Weighted clusters for a compass-type model on a four-coordinated trigonal net, K = (1, 1)

Spins 1/2 with Pauli matrices σ = (X, Y, Z) sit on an infinite four-coordinated trigonal net. Its 3D cell has six sites (A1 to A6), and A4(0,0,1) is A4 shifted by (0,0,1) cells. Each cell's twelve bonds form two symmetry classes:
class 1, K₁ = 1: x-bonds A1–A4, A1–A4(0,0,1), A2–A5, A2–A5(0,0,1), A3–A6(−1,0,0), A3–A6(−1,0,−1) (making chains)
class 2, K₂ = 1: y-bonds A1–A2, A1–A3, A2–A3(0,0,3); z-bonds A4–A5(0,1,−2), A4–A6(0,1,1), A5–A6 (making chains)
H = Σ K σᵞᵢσᵞⱼ counts each bond once. Here γ is the bond's own axis. Bound the ground-state energy per site, e.

Bounds are rounded outwards (lower ones down, upper ones up). Gaps and percentages come from the printed numbers.

Let k₁, k₂ be the means of ⟨σᵞσᵞ⟩ over each class. Then e = k₁ + k₂. A symmetry that permutes the bonds' axes permutes X, Y and Z with them, by a rotation that includes time reversal if the permutation is odd. A site's half of its bonds splits by axis into anticommuting sums, with norms (1, 1) at A1. Their squares add, so e ≥ −√(1² + 1²) ≥ −1.4143.

Any state bounds e from above. These repeat a unit along the given cell vectors, perhaps with commuting or disjoint gates on top, so that interval arithmetic can evaluate them on the infinite lattice.
optimized unit | repeated by | e ≤
six unentangled spins | (1,0,0) (0,1,0) (0,0,1) | −1 + 10⁻⁶
six spins with 12 commuting gates exp(−iθSᶻSᶻ), one a bond, in local axes | (1,0,0) (0,1,0) (0,0,1) | −1.1211
one 15-site and one 9-site cluster | (1,0,1) (0,1,1) (0,0,4) | −1.0915
one 12-site cluster joined by three 4-site gates | (1,0,0) (0,1,0) (0,0,2) | −1.1290

For Anderson's cluster bound, spread one cell's total couplings, 6 for k₁ and 6 for k₂, over the matching terms in a cluster, to make an operator W. Averaged over its symmetry copies, ⟨W⟩ = 6e in the ground state, so e ≥ λ/6 for its lowest eigenvalue λ. The weights can be tuned, and other terms added with weights that cancel over equivalent places, since neither changes that average. These are five of 38 clusters tried with tuned weights, each the best trade-off of bound and simplicity in its size range, except IV, picked as a weaker contrast:
I, a class-1 bond with two of its six neighbours and two further sites: A1, A4, A3, A6(0,1,1), A6(−1,0,0), A3(1,1,1)
II, a class-1 bond with four of its six neighbours and two further sites: A1, A4, A1(0,0,−1), A4(0,0,1), A2, A5(0,1,−2), A2(0,0,−1), A5(0,1,−1)
III, A1 with its four neighbours and six further sites: A1, A4, A4(0,0,1), A2, A3, A1(0,0,1), A1(0,0,−1), A5(0,1,−1), A6(0,1,1), A5, A6(−1,0,0)
IV, a 9-site ring with two of its 18 neighbours: A1, A2, A5, A2(0,0,−1), A5(0,0,−1), A2(0,0,−2), A3(0,0,1), A6(−1,0,0), A3, A3(0,0,2), A6(−1,0,1)
V, A1 with its four neighbours and eight further sites: A1, A4, A4(0,0,1), A2, A3, A1(0,0,1), A1(0,0,−1), A5(0,1,−1), A6(0,1,1), A5, A6(−1,0,0), A2(0,0,−1), A3(0,0,1)

The table has certified lower bounds on e, with the number of free weights in brackets. The gap is from a row's best bound to the best trial state's energy, relative to that energy's magnitude, 1.1290.
cluster | sites | bonds by class | equal weights | tuned weights | added pair terms | added four-site terms | gap | seconds
I | 6 | 3+2 | −1.3582 | −1.3334 (1) | −1.3334 (6) | −1.3334 (12) | 18% | 0.1
II | 8 | 3+4 | −1.3353 | −1.3066 (2) | −1.3066 (13) | not run | 16% | 0.1
III | 11 | 6+4 | −1.3236 | −1.2621 (3) | −1.2502 (33) | not run | 11% | 5
IV | 11 | 8+4 | −1.4605 | −1.4143 (4) | −1.3017 (44) | not run | 15% | 8
V | 13 | 8+6 | −1.3126 | −1.2540 (5) | −1.2360 (67) | not run | 9.5% | 60
On V, tuned weights close 32% of the gap from −1.3126 and added pair terms 9.8%.

Number the sites of III from 1 to 11. Each row's terms share its weight evenly.
for | terms | equal weight | mean in a ground state of that W | tuned weight
k₁ | 1–2, 1–3 | 2 | −0.543 | 4.5
k₁ | 2–7, 3–6 | 2 | −0.720 | 0
k₁ | 4–10, 5–11 | 2 | −0.772 | 1.5
k₂ | 1–4, 1–5 | 3 | −0.607 | 4.5
k₂ | 2–9, 3–8 | 3 | −0.684 | 1.5
Equal weights let k₁ be −0.772 on 4–10 but −0.543 on the equivalent 1–2. Tuning gives these two terms the weights 0.75 and 2.3, and both means become −0.631 in a mixture of the tuned W's lowest states. With these rounded weights, interval Cholesky factorization proves W ≥ −7.5727, so e ≥ −1.2622. The table's −1.2621 comes from a separate certificate, with the weights tuned to seven decimals.

That optimum still tells apart operators that the lattice makes equivalent. Added terms equalize the set below, the best of up to four tried, using one of the 30 further free weights.
added terms | mean beforehand | weight
X₁X₆, X₁X₇ | 0.544 | −0.84
X₂X₃ | 0.663 | 0.84
The five earlier weights are now 5.16, −0.6, 1.44, 5.43, 0.57. With this rounding, W ≥ −7.5045, so e ≥ −1.2508, a gain of 0.0114. The table's −1.2502 comes from a separate certificate, with all 33 free weights tuned to seven decimals.

The best lower bound is the table's entry for V with added pair terms, whose certificate isn't printed. So −1.2360 ≤ e ≤ −1.1290, which is 0.1290 to 0.2360 below the unentangled state's −1. Diagonalizing 12 sites with periods (1,0,0) (0,1,0) (0,0,2) gives an uncertified −1.1869.
uncertified mean | optimum of cluster V | best trial state | difference × coefficient in e
k₁ | −0.6058 | −0.2667 | 0.3391
k₂ | −0.6301 | −0.8623 | −0.2322
The last column adds up to 0.1069, which differs from cluster V's gap of 0.1070 owing to rounding.

Retuning cluster III, without added terms, at other values of K₂ gives these bounds, beside its uncertified means:
K₂ | e ≥ | k₁ | k₂
0.25 | −1.0114 | −0.99 | −0.10
0.5 | −1.0505 | −0.94 | −0.23
0.75 | −1.1302 | −0.82 | −0.42
1.25 | −1.4402 | −0.46 | −0.78
1.5 | −1.6469 | −0.35 | −0.86
2 | −2.1004 | −0.23 | −0.94
Used as a trial state at another K₂, the original ground state has energy e + (k₂)(K₂ − 1), which can't be below that row's bound. Since e ≤ −1.1290, K₂ = 2 gives k₂ ≥ (−2.1004 + 1.1290)/1 ≥ −0.972 and K₂ = 0.5 gives k₂ ≤ (−1.0505 + 1.1290)/(−0.5) ≤ −0.157.